The low levels of He₂H₈¹¹⁺ as a centred heptagonal bipyramid

Nucleus 1 (charge 1) is at (0,0,0); nuclei 2–8 (charge 1) are at height z = 0, 1.5 from the z axis, at azimuths 0°, 360/7°, …, 2160/7°; nucleus 9 (charge 2) is at (0,0,1.8); nucleus 10 (charge 2) is at (0,0,−1.8). They are held fixed. An electron in ℝ³, at distances r₁, …, r₁₀ from them, has H = −½Δ − 1/r₁ − … − 1/r₈ − 2/r₉ − 2/r₁₀ in atomic units. Which levels lie below −4.205, and in what order?

Bounds are rounded outwards (lower ones down, upper ones up). Gaps come from the printed bounds.

The point group D₇h makes the sites within {2–8} and {9,10} equivalent. Its 10 symmetry sectors are named here by a function that belongs to each, about the centroid, (s) being the invariant one and φ the azimuth; (x,y), (xy), (xz), (xyz), (cos 3φ) and (z cos 3φ) are 2-fold. The second level of (s) is called 2(s). One s orbital on each of the 10 sites spans 3×(s), (x,y), (z), (xy) and (cos 3φ), and the 30 p orbitals span 2×(s), 4×(x,y), 3×(z), 2×(xy), 2×(xz), (xyz), 2×(cos 3φ), (z cos 3φ) and (sin 7φ).

The table gives the distances Rᵢⱼ and, from their unrounded values, the potential of the other charges Zⱼ and ⟨H⟩ (rounded up) in each nucleus's own 1s orbital.
site | to 1 | to 2–8 | to 9,10 | Σ Zⱼ/Rᵢⱼ | 1s energy
1 | – | 1.5 (×7) | 1.8 (×2) | 6.89 | −6.63
2 | 1.5 | 1.30 (×2), 2.35 (×2), 2.92 (×2) | 2.34 (×2) | 5.45 | −5.51
9 | 1.8 | 2.34 (×7) | 3.6 | 4.10 | −6.09

By Birman–Schwinger, the levels below −(2.9)²/2 are as many as the eigenvalues above 2.9 of Σ ZᵢPᵢₙ/n, where Zᵢ is site i's charge and Pᵢₙ projects on its shell n of Sturmians (hydrogen orbitals with exponent 2.9) in the inner product of −½Δ + 4.205. Past shell N, replacing 1/n by 0 can only lower that count, and by 1/(N+1) only raise it. The larger count is finite once 12/(N+1) < 2.9, from N = 4 on. Interval arithmetic gives these numbers of levels in each sector, and of states in all:
N | (s) | (x,y) | (z) | (xy) | (xz) | others | states | time
2 | ≥0 | ≥0 | ≥0 | ≥0 | ≥0 | ≥0 | ≥0 | 20 ms
3 | ≥1 | ≥0 | ≥0 | ≥0 | ≥0 | ≥0 | ≥1 | 20 ms
4 | 1–6 | 1–3 | 1–4 | 0–1 | 0–2 | 0–1 | 4–24 | 70 ms
6 | 3 | 1 | 1–2 | 1 | 0–1 | 0 | 8–11 | 0.1 s
8 | 3 | 1 | 2 | 1 | 1 | 0 | 11 | 0.2 s
So exactly 11 states, not counting spin, lie below −4.205.

Moving the exponent from 2.9 until a count changes encloses each level E.
level | N=4 (0.2 s) | N=8 (0.4 s) | N=15 (4.6 s) | functions | last gap/(−E)
1(s) | [−8.09, −6.15] | [−7.235, −7.196] | [−7.2216, −7.2160] | 614 | 0.08%
2(s) | [−7.26, −3.68] | [−6.08, −5.66] | [−5.925, −5.864] | 614 | 1%
3(s) | [−5.75, −3.17] | [−5.078, −5.016] | [−5.0593, −5.0506] | 614 | 0.2%
1(x,y) | [−6.41, −4.44] | [−6.025, −5.987] | [−6.0132, −6.0082] | 960 | 0.08%
1(z) | [−8.07, −4.59] | [−6.42, −6.13] | [−6.313, −6.271] | 537 | 0.7%
2(z) | [−5.66, −2.19] | [−4.72, −4.36] | [−4.597, −4.549] | 537 | 1%
1(xy) | [−5.73, −2.87] | [−4.978, −4.905] | [−4.9583, −4.9505] | 948 | 0.2%
1(xz) | [−5.00, −2.69] | [−4.497, −4.468] | [−4.4922, −4.4909] | 823 | 0.03%
Of 24 pairs of levels in different sectors, these columns order 3, 22 and 24. N = 15 proves 1(s) < 1(z) < 1(x,y) < 2(s) < 3(s) < 1(xy) < 2(z) < 1(xz).

The first excitation, to 1(z), costs between 0.903 and 0.951.

With all lengths times 2, N = 15 gives 1(s) in [−4.19, −3.98], 1(z) in [−4.19, −3.92], 1(x,y) in [−3.4725, −3.4628], 2(s) in [−3.936, −3.872], 3(s) in [−3.288, −3.268], 1(xy) in [−3.164, −3.145], 2(z) in [−3.176, −3.139] and 1(xz) in [−2.8072, −2.8050]. So on the way 1(x,y) crosses 2(s).